Frustrating spins 1/2 and 1 on an 11-site fragment of the face-centred cubic lattice

Sites 1…9 have spin s = 1/2; sites 10, 11 have spin s = 1. H = Σ J Sᵢ·Sⱼ over 22 bonds:
J = 1 on 1–4, 1–7, 2–5, 2–8, 3–4, 3–5, 4–6, 4–10, 5–6, 5–10, 6–7, 6–8, 7–9, 7–11, 8–9, 8–11
J = x on 1–6, 2–6, 3–10, 6–10, 6–11, 9–11
As x rises from 0, bound the first point x* at which the ground state's total spin changes.

Bounds are rounded outwards (lower ones down, upper ones up), and the intercepts and slopes of the states' lines are rounded up. Percentages come from the printed bounds.

Write H = A + xB. For x ≤ 0, Lieb–Mattis applies to the sublattices {1,2,3,6,9,10,11} and {4,5,7,8}, of spins 5×1/2 + 2×1 = 9/2 and 4×1/2 = 2, so S = 5/2. Let E be the lowest energy with S = 5/2, and F that of the other 6 sectors. Certified diagonalization (<0.1 s) gives, at x = 0:
S | multiplets | energy ≥ | slope ⟨B⟩ ≤
1/2 | 207 | −5.750 | 1.575
3/2 | 290 | −6.361 | 2.015
5/2 | 236 | −6.848 | 2.398
7/2 | 128 | −4.668 | 2.375
9/2 | 46 | −1.999 | 2.340
11/2 | 10 | 1.219 | 2.223
The one sector left out has energy ≥ 4.999.

Split B into solvable pieces, with S(…) summing spins:
  S₆·S(1,2,10,11) ≥ −(1/2)×(3 + 1) = −2
  S₃·S₁₀ ≥ −(1/2)×(1 + 1) = −1; likewise S₉·S₁₁
So B ≥ −2 − 2×1 = −4. By Weyl, F ≥ −6.361 − 4x while E's state at x = 0 gives E ≤ −6.847 + 2.398x, so x* ≥ 0.486/6.398 ≥ 0.0759.

E and F are concave, so they lie above their chords and below their states' lines ⟨A⟩ + x⟨B⟩. The spin holds while one of E's lines is under F's chords, and has changed once one of F's lines is under E's chords. A coarse scan first finds the spin changed at x = 0.5, so start there.
x = 0.5: E ≥ −5.666 with line −6.816 + 2.303x, and F ≥ −5.735 (S = 3/2) with line −5.404 − 0.659x.
  −6.816 + 2.303x minus F's chord is −0.455 at 0 and 0.0705 at 0.5, so x* ≥ 0.5×0.455/0.5255 ≥ 0.432.
  −5.404 − 0.659x minus E's chord is 1.444 at 0 and −0.0675 at 0.5, so x* ≤ 0.5×1.444/1.5115 ≤ 0.478.
x = 0.45: E ≥ −5.782 with line −6.826 + 2.324x, and F ≥ −5.705 (S = 3/2) with line −5.452 − 0.559x.
  [0, 0.45] is safe: at worst, at 0.45, −5.780 < −5.705.
  −6.826 + 2.324x minus F's chord is −0.0752 at 0.45 and 0.071 at 0.5, so x* ≥ 0.45 + 0.05×0.0752/0.1462 ≥ 0.4757.
  −5.452 − 0.559x minus E's chord is 0.07845 at 0.45 and −0.0655 at 0.5, so x* ≤ 0.45 + 0.05×0.07845/0.14395 ≤ 0.4773.
x = 0.478: E ≥ −5.7163 with line −6.8215 + 2.3124x, and F ≥ −5.7208 (S = 3/2) with line −5.4248 − 0.6189x.
  −6.8215 + 2.3124x minus F's chord is −0.07592 at 0.45 and 0.0046272 at 0.478, so x* ≥ 0.45 + 0.028×0.07592/0.0805472 ≥ 0.4763.
  −5.4248 − 0.6189x minus E's chord is 0.078695 at 0.45 and −0.0043342 at 0.478, so x* ≤ 0.45 + 0.028×0.078695/0.0830292 ≤ 0.4766.

So 0.4763 ≤ x* ≤ 0.4766. The width is 0.063% of the lower end, and Weyl's bound reached 16% of that end. To first order in x, S = 3/2 would cross at (−6.361 + 6.848)/(2.398 − 2.015) ≈ 1.27. Classical spins start to cant near 0.446. Further diagonalization finds a ground state with S = 3/2 at x = 0.478 and 0.5; S = 1/2 at x = 1, 1.5, 2, 3, 5 and 10.